A one-dimensional cluster A₂B₂C with contact forces

The real line holds two bosons A of mass 9, two bosons B of mass 5 and a fixed centre C. H = Σpᵢ²/2mᵢ + Σgᵢⱼδ(xᵢ − xⱼ) over ten pairs (ħ = 1), where g(AA) = −4, g(AB) = −1, g(AC) = −1, g(BB) = 0 and g(BC) = −2. Is A₂B₂C stable, and where is the bottom E of its spectrum?

Decimal bounds, including those on the margin of stability, are rounded outwards (lower ones down, upper ones up). Percentages come from the printed bounds.

A pair of reduced mass μ has the cusp exp(−κ|x|), with κ = −μg: κ(AA) = 4 × 9/2 = 18, κ(AB) = 1 × 45/14 = 45/14, κ(AC) = 1 × 9 = 9, κ(BB) = 0 × 5/2 = 0 and κ(BC) = 2 × 5 = 10. So A₂ is bound at −½ × 18 × 4 = −36, AB is bound at −½ × 45/14 × 1 = −45/28, AC is bound at −½ × 9 × 1 = −9/2 and BC is bound at −½ × 10 × 2 = −10.

Share each particle's kinetic energy equally among its attractive pairs (four for A, three for B), which then have reduced masses μ(AA) = 18, μ(AB) = 180/17, μ(AC) = 36 and μ(BC) = 15. That gives E ≥ −Σμg²/2 = −4440/17 ≥ −261.1765.

Barta: E is at least the least Hψ/ψ of any positive ψ. The product ψ of the ten cusps cancels every δ, and decays in each gap at the rate a = Σκ of the pairs spanning it. With vᵢ = −∂ᵢ ln ψ/mᵢ, the 16 orderings up to reflection have
ordering | a | v | Hψ/ψ = −Σ½mv² | probability, rounded to sum to 1
AABBC | 234/7, 216/7, 241/7, 38 | −26/7, 2/7, −5/7, −5/7, 0 | −65 | 0.0467
AABCB | 234/7, 216/7, 241/7, 115/7 | −26/7, 2/7, −5/7, 0, 23/7 | −635/7 | 0.1079
AACBB | 234/7, 216/7, 230/7, 115/7 | −26/7, 2/7, 0, 23/7, 23/7 | −815/7 | 0.1131
ABABC | 234/7, 304/7, 241/7, 38 | −26/7, −2, 1, −5/7, 0 | −545/7 | 0.0331
ABACB | 234/7, 304/7, 241/7, 115/7 | −26/7, −2, 1, 0, 23/7 | −725/7 | 0.0767
ABBAC | 234/7, 304/7, 374/7, 38 | −26/7, −2, −2, 12/7, 0 | −4670/49 | 0.0214
ABBCA | 234/7, 304/7, 374/7, 234/7 | −26/7, −2, −2, 0, 26/7 | −7064/49 | 0.0243
ABCAB | 234/7, 304/7, 304/7, 115/7 | −26/7, −2, 0, 3, 23/7 | −977/7 | 0.0608
ABCBA | 234/7, 304/7, 304/7, 234/7 | −26/7, −2, 0, 2, 26/7 | −7064/49 | 0.0149
ACABB | 234/7, 374/7, 230/7, 115/7 | −26/7, 0, 16/7, 23/7, 23/7 | −977/7 | 0.0653
ACBAB | 234/7, 374/7, 304/7, 115/7 | −26/7, 0, 2, 3, 23/7 | −977/7 | 0.0494
BAABC | 115/7, 304/7, 241/7, 38 | −23/7, −3, 1, −5/7, 0 | −3590/49 | 0.0675
BAACB | 115/7, 304/7, 241/7, 115/7 | −23/7, −3, 1, 0, 23/7 | −4850/49 | 0.1560
BABAC | 115/7, 304/7, 374/7, 38 | −23/7, −3, −2, 12/7, 0 | −635/7 | 0.0435
BACAB | 115/7, 304/7, 304/7, 115/7 | −23/7, −3, 0, 3, 23/7 | −6614/49 | 0.0619
BBAAC | 115/7, 230/7, 374/7, 38 | −23/7, −23/7, −16/7, 12/7, 0 | −635/7 | 0.0575
The least value, in ABBCA and ABCBA, proves E ≥ −7064/49 ≥ −144.1633. The probabilities go as 1/Πa, halved for ABCBA and BACAB with no separate mirror image, and averaging with their unrounded values gives E ≤ −106.6042.

The v need not be a gradient. Squaring ∂ᵢ + mᵢvᵢ proves E ≥ −max Σ½mv² whenever the separation speeds of two neighbours, before and after their exchange, add up to at least −2g: 8 for AA, 2 for AB, 2 for AC, 0 for BB and 4 for BC. The centre C keeps v = 0. The optimum rounds to this, with v reversed and negated in mirror images.
ordering | v | Σ½mv²
AABBC | −4.75, −0.75, −1.17, −1.17, 0 | 110.907
AABCB | −4.4, −0.4, −1.09, 0, 2.83 | 110.8325
AACBB | −3.9, 0.1, 0, 2.91, 2.91 | 110.8305
ABABC | −4.52, −2.51, −0.09, −1.11, 0 | 110.80375
ABACB | −4.1, −2.32, 0.37, 0, 2.89 | 110.5973
ABBAC | −4.26, −2.34, −2.34, 0.68, 0 | 111.123
ABBCA | −3.58, −2.04, −2.04, 0, 2.68 | 110.8026
ABCAB | −3.36, −2.04, 0, 2.37, 3.14 | 111.13225
ABCBA | −3.19, −1.96, 0, 1.96, 3.19 | 110.7929
ACABB | −2.98, 0, 2.1, 3.19, 3.19 | 110.6873
ACBAB | −2.83, 0, 1.96, 2.87, 3.33 | 110.43235
BAABC | −3.92, −3.93, 0.07, −1.02, 0 | 110.5411
BAACB | −3.67, −3.45, 0.55, 0, 2.98 | 110.79575
BABAC | −3.74, −3.66, −2.26, 0.83, 0 | 111.11825
BACAB | −3.23, −2.55, 0, 2.55, 3.23 | 110.687
BBAAC | −3.62, −3.62, −3.02, 0.98, 0 | 110.8856
In BAACB, for instance, BA has 0.22 + 1.78 = 2 with ABACB, AA has 2 × 4 = 8, AC has −0.55 + 2.55 = 2 with BACAB and CB has 2.98 + 1.02 = 4 with BAABC. Hence E ≥ −111.13225.

For an upper bound, let the rate in a gap depend freely on the two groups that it separates: a = 33.3 for A–AB₂C, 16.1 for B–A₂BC, 46.5 for C–A₂B₂, 35.2 for A₂–B₂C, 44 for AB–ABC, 54.4 for AC–AB₂, 31.9 for B₂–A₂C and 40.8 for BC–A₂B.
ordering | probability, rounded to sum to 1 | v | Σ½mv² | contacts Σga
AABBC | 0.0328 | −3.7, −19/90, −1.12, −1.14, 0 | 68.19 | −133.2 − 35.2 − 93 = −261.4
AABCB | 0.0946 | −3.7, −19/90, −1.12, 0, 3.22 | 90.86 | −133.2 − 35.2 − 81.6 − 32.2 = −282.2
AACBB | 0.1210 | −3.7, −19/90, 0, 3.16, 3.22 | 112.7 | −133.2 − 35.2 − 63.8 = −232.2
ABABC | 0.0262 | −3.7, −2.14, 16/45, −1.14, 0 | 76.87 | −33.3 − 44 − 40.8 − 93 = −211.1
ABACB | 0.0757 | −3.7, −2.14, 16/45, 0, 3.22 | 99.54 | −33.3 − 44 − 40.8 − 32.2 = −150.3
ABBAC | 0.0197 | −3.7, −2.14, −2.08, 79/90, 0 | 87.34 | −33.3 − 54.4 − 46.5 = −134.2
ABBCA | 0.0275 | −3.7, −2.14, −2.08, 0, 3.7 | 145.5 | −33.3 − 108.8 − 33.3 = −175.4
ABCAB | 0.0702 | −3.7, −2.14, 0, 3.1, 3.22 | 142.2 | −33.3 − 88 − 44 − 16.1 = −181.4
ABCBA | 0.0170 | −3.7, −2.14, 0, 2.14, 3.7 | 146.1 | −33.3 − 88 − 88 − 33.3 = −242.6
ACABB | 0.0783 | −3.7, 0, 2.5, 3.16, 3.22 | 140.6 | −33.3 − 54.4 − 31.9 = −119.6
ACBAB | 0.0568 | −3.7, 0, 2.08, 3.1, 3.22 | 141.6 | −33.3 − 108.8 − 44 − 16.1 = −202.2
BAABC | 0.0542 | −3.22, −3.1, 16/45, −1.14, 0 | 72.98 | −16.1 − 176 − 40.8 − 93 = −325.9
BAACB | 0.1566 | −3.22, −3.1, 16/45, 0, 3.22 | 95.66 | −16.1 − 176 − 40.8 − 32.2 = −265.1
BABAC | 0.0407 | −3.22, −3.1, −2.08, 79/90, 0 | 83.45 | −16.1 − 44 − 54.4 − 46.5 = −161
BACAB | 0.0726 | −3.22, −3.1, 0, 3.1, 3.22 | 138.3 | −16.1 − 44 − 44 − 16.1 = −120.2
BBAAC | 0.0561 | −3.22, −3.16, −2.5, 79/90, 0 | 82.48 | −31.9 − 217.6 − 46.5 = −296
The unrounded entries give E ≤ −108.2599, and sums of 3, 8 and 24 such functions, with identical particles told apart and then symmetrized, give −108.6339, −109.2849 and −109.5542 (3.8 s).

Against E ≤ −109.5542, relative gaps are 138% for shared kinetic energy, 32% for Barta and 1.1% for the unrounded v, whose bound is −110.7874 (50 ms). Uncertified, the optimum's multipliers (and the trial state) give probability 0.147 (0.152) to BAACB, 0.137 (0.126) to AACBB and 0.082 (0.089) to AABCB, the trial state's three likeliest orderings, while ⟨δ⟩ is 21.04 (20.88) for AA, 10.65 (10.39) for AB, 19.62 (19.24) for AC, 7.63 (7.59) for BB and 13.90 (13.74) for BC.

The same bound on the fragments gives thresholds of at least −83.2490 for B + A₂BC, at least −56.2500 for B₂ + A₂C, −56 for A₂ + B₂C, at least −52.5256 for BC + A₂B, at least −49.2064 for C + A₂B₂, at least −37.1680 for A + AB₂C, at least −22.1768 for AB + ABC and at least −7.8239 for AC + AB₂. So A₂B₂C is stable, by at least 26.3052, or about 24% of |E|.